A one-dimensional cluster A₂BC with contact forces

The real line holds two bosons A of mass 3, one particle B of mass 3 and one particle C of mass 2. H = Σpᵢ²/2mᵢ + Σgᵢⱼδ(xᵢ − xⱼ) over six pairs (ħ = 1), where g(AA) = −1, g(AB) = −3, g(AC) = −1 and g(BC) = −2. Is A₂BC stable, and where is the bottom E of its spectrum?

Decimal bounds, including those on the margin of stability, are rounded outwards (lower ones down, upper ones up). Percentages come from the printed bounds.

A pair of reduced mass μ has the cusp exp(−κ|x|), with κ = −μg: κ(AA) = 1 × 3/2 = 3/2, κ(AB) = 3 × 3/2 = 9/2, κ(AC) = 1 × 6/5 = 6/5 and κ(BC) = 2 × 6/5 = 12/5. So A₂ is bound at −½ × 3/2 × 1 = −3/4, AB is bound at −½ × 9/2 × 3 = −27/4, AC is bound at −½ × 6/5 × 1 = −3/5 and BC is bound at −½ × 12/5 × 2 = −12/5.

Hall–Post: the internal kinetic energy is the sum of the pairs' relative ones with weights (mᵢ + mⱼ)/11, and each weight divides that pair's energy. That gives E ≥ −(3/4)/(6/11) − 2 × (27/4)/(6/11) − 2 × (3/5)/(5/11) − (12/5)/(5/11) = −6809/200 = −34.0450.

Barta: E is at least the least Hψ/ψ of any positive ψ. The product ψ of the six cusps cancels every δ, and decays in each gap at the rate a = Σκ of the pairs spanning it. With vᵢ = −∂ᵢ ln ψ/mᵢ, the six orderings up to reflection have
ordering | a | v | Hψ/ψ = −Σ½mv² | probability, rounded to sum to 1
AABC | 36/5, 57/5, 24/5 | −12/5, −7/5, 11/5, 12/5 | −216/25 − 147/50 − 363/50 − 144/25 = −123/5 | 0.2150
AACB | 36/5, 57/5, 57/5 | −12/5, −7/5, 0, 19/5 | −216/25 − 147/50 − 1083/50 = −831/25 | 0.0906
ABAC | 36/5, 48/5, 24/5 | −12/5, −4/5, 8/5, 12/5 | −216/25 − 24/25 − 96/25 − 144/25 = −96/5 | 0.2554
ABCA | 36/5, 48/5, 36/5 | −12/5, −4/5, 6/5, 12/5 | −216/25 − 24/25 − 36/25 − 216/25 = −492/25 | 0.1702
ACAB | 36/5, 48/5, 57/5 | −12/5, −6/5, −3/5, 19/5 | −216/25 − 36/25 − 27/50 − 1083/50 = −807/25 | 0.1075
BAAC | 57/5, 48/5, 24/5 | −19/5, 3/5, 8/5, 12/5 | −1083/50 − 27/50 − 96/25 − 144/25 = −159/5 | 0.1613
The least value, in AACB, proves E ≥ −831/25 = −33.2400. The probabilities go as 1/Πa, and averaging with their unrounded values gives E ≤ −25.1527.

The v need not be a gradient. Squaring ∂ᵢ + mᵢvᵢ proves E ≥ −max Σ½mv² whenever the separation speeds of two neighbours, before and after their exchange, add up to at least −2g: 2 for AA, 6 for AB, 2 for AC and 4 for BC. The optimum rounds to this, with v reversed and negated in mirror images.
ordering | v | Σ½mv²
AABC | −2.42, −1.42, 2.01, 2.77 | 25.54225
AACB | −2.17, −1.17, 0.07, 3.31 | 25.55575
ABAC | −2.92, −0.71, 1.86, 2.63 | 25.65205
ABCA | −2.92, −0.61, 1.39, 2.62 | 25.57645
ACAB | −2.24, −1.11, −0.35, 3.34 | 25.67565
BAAC | −3.37, 0.42, 1.42, 2.29 | 25.56865
In ABAC, for instance, AB has 2.21 + 3.79 = 6 with BAAC, BA has 2.57 + 3.43 = 6 with AABC and AC has 0.77 + 1.23 = 2 with ABCA. Hence E ≥ −25.67565.

For an upper bound, let the rate in a gap depend freely on the two groups that it separates: a = 7.7 for A–ABC, 10.6 for B–A₂C, 5.1 for C–A₂B, 11.3 for A₂–BC and 9.9 for AB–AC.
ordering | probability, rounded to sum to 1 | v | Σ½mv² | contacts Σga
AABC | 0.2102 | −77/30, −1.2, 31/15, 2.55 | 24.95 | −7.7 − 33.9 − 10.2 = −51.8
AACB | 0.1011 | −77/30, −1.2, 0.35, 53/15 | 30.89 | −7.7 − 11.3 − 21.2 = −40.2
ABAC | 0.2400 | −77/30, −11/15, 1.6, 2.55 | 21.03 | −23.1 − 29.7 − 5.1 = −57.9
ABCA | 0.1589 | −77/30, −11/15, 1.1, 77/30 | 21.78 | −23.1 − 19.8 − 7.7 = −50.6
ACAB | 0.1155 | −77/30, −1.1, −7/30, 53/15 | 29.90 | −7.7 − 9.9 − 31.8 = −49.4
BAAC | 0.1743 | −53/15, 7/30, 1.6, 2.55 | 29.15 | −31.8 − 9.9 − 5.1 = −46.8
The unrounded entries give E ≤ −25.3405, and sums of 3, 8 and 24 such functions, with identical particles told apart and then symmetrized, give −25.3773, −25.4157 and −25.4296 (0.80 s).

Against E ≤ −25.4296, relative gaps are 34% for Hall–Post, 31% for Barta and 0.65% for the unrounded v, whose bound is −25.5948 (10 ms). Uncertified, the optimum's multipliers (and the trial state) give probability 0.218 (0.233) to ABAC, 0.205 (0.209) to AABC and 0.188 (0.178) to BAAC, the trial state's three likeliest orderings, while ⟨δ⟩ is 3.90 (4.03) for AA, 5.55 (5.48) for AB, 3.16 (3.22) for AC and 3.82 (3.75) for BC.

The same bound on the fragments gives thresholds of at least −17.4587 for C + A₂B, at least −11.7064 for A + ABC, −147/20 for AB + AC, −63/20 for A₂ + BC and at least −2.5975 for B + A₂C. So A₂BC is stable, by at least 7.9709, or about 31% of |E|.